Quantum Max Cut on a graph with 7 vertices and 14 edges

On 7 qubits, hᵢⱼ = (1 − SWAPᵢⱼ)/2 projects on a singlet. Bound the top eigenvalue λ of Σ hᵢⱼ over the 14 edges 1–2, 1–4, 1–5, 2–3, 2–4, 2–6, 2–7, 3–4, 3–5, 4–5, 4–7, 5–6, 5–7, 6–7.

Bounds are rounded outwards (lower ones down, upper ones up). Percentages come from the printed bounds, and the share of λ that the matching achieves is rounded down.

Any state's score bounds λ from below. A maximum cut, {1,3,6,7} | {2,4,5}, misses 2–4, 4–5, 6–7, and scores 11/2 as a product state. Singlets on the matching 2–7, 3–4, 5–6 leave 1/4 on the other edges, and score 3 + 11/4 = 5.75.

From above, a star of d edges has Σh ≤ (d+1)/2, so the positive parts of 2⟨h⟩ − 1 form a fractional matching. Its dual, yᵢ + yⱼ ≥ 1 with y = 1/2 on every vertex, gives λ ≤ (14 + 3.5)/2 = 8.75.

Squares of Hermitian operators are nonnegative, and expand by h² = h and {hᵢⱼ, hᵢₖ} = (hᵢⱼ + hᵢₖ − hⱼₖ)/2. Images are under the 4 symmetries generated by (2 5) and (1 3).
  (2 − (h₁₂ + h₁₄ + h₁₅))² = 4 − 2(h₁₂ + h₁₄ + h₁₅) − 0.5(h₂₄ + h₂₅ + h₄₅), weight 10, 2 images
  (6 − 3(h₁₂ + h₂₃) − (h₂₄ + h₂₇) − 2h₂₆)² = 36 − 16.5(h₁₂ + h₂₃) − 6.5(h₂₄ + h₂₇) − 12h₂₆ − 4.5h₁₃ − 1.5(h₁₄ + h₁₇ + h₃₄ + h₃₇) − 3(h₁₆ + h₃₆) − (h₄₆ + h₆₇) − 0.5h₄₇, weight 13, 2 images
  (5 − 2(h₁₄ + h₂₄ + h₃₄ + h₄₅) − 3h₄₇)² = 25 − 7(h₁₄ + h₂₄ + h₃₄ + h₄₅) − 9h₄₇ − 2(h₁₂ + h₁₃ + h₁₅ + h₂₃ + h₂₅ + h₃₅) − 3(h₁₇ + h₂₇ + h₃₇ + h₅₇), weight 7
  (9 − 4(h₁₄ + h₃₄) − 3(h₂₄ + h₄₅) − 5h₄₇)² = 81 − 26(h₁₄ + h₃₄) − 21(h₂₄ + h₄₅) − 30h₄₇ − 6(h₁₂ + h₁₅ + h₂₃ + h₃₅) − 8h₁₃ − 10(h₁₇ + h₃₇) − 4.5h₂₅ − 7.5(h₂₇ + h₅₇), weight 7
  (3 − 2(h₂₆ + h₂₇ + h₆₇))² = 9 − 6(h₂₆ + h₂₇ + h₆₇), weight 22, 2 images
The weighted sum is ≥ 0, with constant 2×10×4 + 2×13×36 + 7×25 + 7×81 + 2×22×9 = 2154. Dropping non-edges, each coefficient of −h should reach 290:
  1–2, 1–5, 2–3, 3–5: 10×2 + 13×16.5 + 7×2 + 7×6 = 290.5
  1–4, 3–4: 10×2 + 2×13×1.5 + 7×7 + 7×26 = 290
  2–4, 4–5: 2×10×0.5 + 13×6.5 + 7×7 + 7×21 = 290.5
  2–6, 5–6: 13×12 + 22×6 = 288, short by 2 each
  2–7, 5–7: 13×6.5 + 7×3 + 7×7.5 + 22×6 = 290
  4–7: 2×13×0.5 + 7×9 + 7×30 = 286, short by 4
  6–7: 2×13×1 + 2×22×6 = 290
Since h ≤ 1, λ ≤ (2154 + 8)/290 < 7.4552.

Diagonalization certifies 7.08504 ≤ λ ≤ 7.08505. Measured from the lower end, the stars are 23% off and these squares 5.2%. At level k of a hierarchy, a semidefinite program finds the best sum of squares of degree-k polynomials in Paulis or swaps:
  Pauli level 1 (12 moments): λ ≤ 9.6192, 36% off
  swap level 1 (53 moments): λ ≤ 7.0955, 0.15% off
  Pauli level 2 (53 moments): λ ≤ 7.0870, 0.028% off
  swap level 2 (89 moments, 0.5 s): λ ≤ 7.08505, <0.001% off

Uncertified ⟨h⟩ at swap level 1 (in brackets, the top eigenstate), for one edge of each symmetry class: 0.63 (0.61) on 1–2, 0.59 (0.57) on 1–4, 0.13 (0.12) on 2–4, 0.61 (0.65) on 2–6, 0.46 (0.51) on 2–7, 0.74 (0.78) on 4–7, 0.29 (0.17) on 6–7. The relaxation puts 7.602 on the 21 pairs within {1…7}, where a total spin ≥ 1/2 allows (7 − 1)(7 + 3)/8 = 7.5. That constraint alone gives 7.08505, closing over 99% of the gap.

Total spin 7/2 scores 0. For each lower total spin S, the top eigenvalue, and its bound from swap level 1 with ⟨hS²⟩ = S(S+1)⟨h⟩ imposed:
  S = 5/2, irrep [6,1], dimension 7 − 1 = 6: 3.5; bound 3.501
  S = 3/2, irrep [5,2], dimension 21 − 7 = 14: 6; bound 6.001
  S = 1/2, irrep [4,3], dimension 35 − 21 = 14: x/2 ≈ 7.085, where x³ − 37x² + 453x − 1835 = 0; bound 7.086
Only S = 1/2 has a bound reaching λ.

By the printed squares alone, the matching achieves 5.75/7.4552 ≥ 77.1% of λ.